Lehmann's and Ritz's bounds from two functions for a cosine potential between two walls

(a) A particle on 0 < θ < π, with ψ = 0 at both ends, has H = −d²/dθ² + V with V = −2 cos θ + (1/4) cos 2θ (ħ²/2m = 1). E₀ < E₁ < … are its levels. Enclose E₀ and E₁ with 2 × 2 matrices.
(b) As in (a), with V = −2 cos θ + (1/2) cos 2θ.
(c) As in (a), with V = −2 cos θ + 2 cos 2θ.

Bounds, including those on roots, are rounded outwards (lower ones down, upper ones up). Percentage gaps come from the rounded numbers as printed.

(a) Writing ψ = f(θ) sin θ turns H into −∇² + V on f, where ∇²f = f″ + 2f′ cot θ, with weight sin²θ, and V gains the constant 1. With c = cos θ ∈ [−1, 1] and the constant 1 included, V = c²/2 − 2c + 3/4.

Without V, level n is n(n + 2). Since
  V + 3/4 = c²/2 − 2c + 3/2 = (1 − c)(3/2 − c/2) ≥ 0
min–max gives E₂ ≥ 8 − 3/4 = 29/4.

Put K = H − 29/4, and take χ₁ = 1 and χ₂ = c. Then Kχ₁ = c²/2 − 2c − 13/2 and Kχ₂ = c³/2 − 2c² − 7c/2. Averaging over the normalized measure, ⟨cⁿ⁺²⟩/⟨cⁿ⟩ = (n + 1)/(n + 4) and odd moments vanish, so ⟨c²⟩ = 1/4, ⟨c⁴⟩ = 1/8 and ⟨c⁶⟩ = 5/64. Then
  A₁₁ = (χ₁, Kχ₁) = ⟨c²/2 − 2c − 13/2⟩ = 1/8 − 13/2 = −51/8
  A₁₂ = (χ₁, Kχ₂) = ⟨c³/2 − 2c² − 7c/2⟩ = −1/2
  A₂₂ = (χ₂, Kχ₂) = ⟨c⁴/2 − 2c³ − 7c²/2⟩ = 1/16 − 7/8 = −13/16
  B₁₁ = (Kχ₁, Kχ₁) = ⟨c⁴/4 − 2c³ − 5c²/2 + 26c + 169/4⟩ = 1/32 − 5/8 + 169/4 = 1333/32
  B₁₂ = (Kχ₁, Kχ₂) = ⟨c⁵/4 − 2c⁴ − c³ + 20c² + 91c/4⟩ = −1/4 + 5 = 19/4
  B₂₂ = (Kχ₂, Kχ₂) = ⟨c⁶/4 − 2c⁵ + c⁴/2 + 14c³ + 49c²/4⟩ = 5/256 + 1/16 + 49/16 = 805/256
and the overlaps are S = [[1, 0], [0, 1/4]]. A is negative definite, with determinant 631/128.

Write E = 29/4 − s. Ritz's det(A + sS) = 0 is 32s² − 308s + 631 = 0, with roots of at least 6.6676 and 2.9573. Lehmann's det(B + sA) = 0 is 40384s² − 402572s + 888233 = 0, with roots of at most 6.6721 and 3.2966. The latter is Ritz's method for 1/K on the vectors Kχ, and gives lower bounds on E₀ and E₁, since K has no third negative level.

So 0.5779 ≤ E₀ ≤ 0.5824 and 3.9534 ≤ E₁ ≤ 4.2927, gaps of 0.13% and 9.7% of the numerical spacing. The uncertified numerical values are 0.57921 and 4.09070.

(b) With c = cos θ ∈ [−1, 1] and the constant 1 included, V = c² − 2c + 1/2.

Without V, level n is n(n + 2). Since
  V + 1/2 = c² − 2c + 1 = (1 − c)² ≥ 0
min–max gives E₂ ≥ 8 − 1/2 = 15/2.

Put K = H − 15/2, and take χ₁ = 1 and χ₂ = c. Then Kχ₁ = c² − 2c − 7 and Kχ₂ = c³ − 2c² − 4c. Averaging over the normalized measure, ⟨cⁿ⁺²⟩/⟨cⁿ⟩ = (n + 1)/(n + 4) and odd moments vanish, so ⟨c²⟩ = 1/4, ⟨c⁴⟩ = 1/8 and ⟨c⁶⟩ = 5/64. Then
  A₁₁ = (χ₁, Kχ₁) = ⟨c² − 2c − 7⟩ = 1/4 − 7 = −27/4
  A₁₂ = (χ₁, Kχ₂) = ⟨c³ − 2c² − 4c⟩ = −1/2
  A₂₂ = (χ₂, Kχ₂) = ⟨c⁴ − 2c³ − 4c²⟩ = 1/8 − 1 = −7/8
  B₁₁ = (Kχ₁, Kχ₁) = ⟨c⁴ − 4c³ − 10c² + 28c + 49⟩ = 1/8 − 5/2 + 49 = 373/8
  B₁₂ = (Kχ₁, Kχ₂) = ⟨c⁵ − 4c⁴ − 7c³ + 22c² + 28c⟩ = −1/2 + 11/2 = 5
  B₂₂ = (Kχ₂, Kχ₂) = ⟨c⁶ − 4c⁵ − 4c⁴ + 16c³ + 16c²⟩ = 5/64 − 1/2 + 4 = 229/64
and the overlaps are S = [[1, 0], [0, 1/4]]. A is negative definite, with determinant 181/32.

Write E = 15/2 − s. Ritz's det(A + sS) = 0 is 8s² − 82s + 181 = 0, with roots of at least 7.03304 and 3.21695. Lehmann's det(B + sA) = 0 is 2896s² − 30694s + 72617 = 0, with roots of at most 7.03388 and 3.56489.

So 0.46612 ≤ E₀ ≤ 0.46696 and 3.93511 ≤ E₁ ≤ 4.28305, gaps of 0.023% and 9.7% of the numerical spacing. The uncertified numerical values are 0.466565 and 4.067617.

(c) With c = cos θ ∈ [−1, 1] and the constant 1 included, V = 4c² − 2c − 1.

Without V, level n is n(n + 2). Since
  V + 5/4 = 4c² − 2c + 1/4 = 4(c − 1/4)² ≥ 0
min–max gives E₂ ≥ 8 − 5/4 = 27/4.

Put K = H − 27/4, and take χ₁ = 1 and χ₂ = c. Then Kχ₁ = 4c² − 2c − 31/4 and Kχ₂ = 4c³ − 2c² − 19c/4. Averaging over the normalized measure, ⟨cⁿ⁺²⟩/⟨cⁿ⟩ = (n + 1)/(n + 4) and odd moments vanish, so ⟨c²⟩ = 1/4, ⟨c⁴⟩ = 1/8 and ⟨c⁶⟩ = 5/64. Then
  A₁₁ = (χ₁, Kχ₁) = ⟨4c² − 2c − 31/4⟩ = 1 − 31/4 = −27/4
  A₁₂ = (χ₁, Kχ₂) = ⟨4c³ − 2c² − 19c/4⟩ = −1/2
  A₂₂ = (χ₂, Kχ₂) = ⟨4c⁴ − 2c³ − 19c²/4⟩ = 1/2 − 19/16 = −11/16
  B₁₁ = (Kχ₁, Kχ₁) = ⟨16c⁴ − 16c³ − 58c² + 31c + 961/16⟩ = 2 − 29/2 + 961/16 = 761/16
  B₁₂ = (Kχ₁, Kχ₂) = ⟨16c⁵ − 16c⁴ − 46c³ + 25c² + 589c/16⟩ = −2 + 25/4 = 17/4
  B₂₂ = (Kχ₂, Kχ₂) = ⟨16c⁶ − 16c⁵ − 34c⁴ + 19c³ + 361c²/16⟩ = 5/4 − 17/4 + 361/64 = 169/64
and the overlaps are S = [[1, 0], [0, 1/4]]. A is negative definite, with determinant 281/64.

Write E = 27/4 − s. Ritz's det(A + sS) = 0 is 16s² − 152s + 281 = 0, with roots of at least 6.986 and 2.513. Lehmann's det(B + sA) = 0 is 4496s² − 47384s + 110113 = 0, with roots of at most 7.08 and 3.46.

So −0.330 ≤ E₀ ≤ −0.236 and 3.290 ≤ E₁ ≤ 4.237, gaps of 2.2% and 22% of the numerical spacing. The uncertified numerical values are −0.3031 and 3.9078.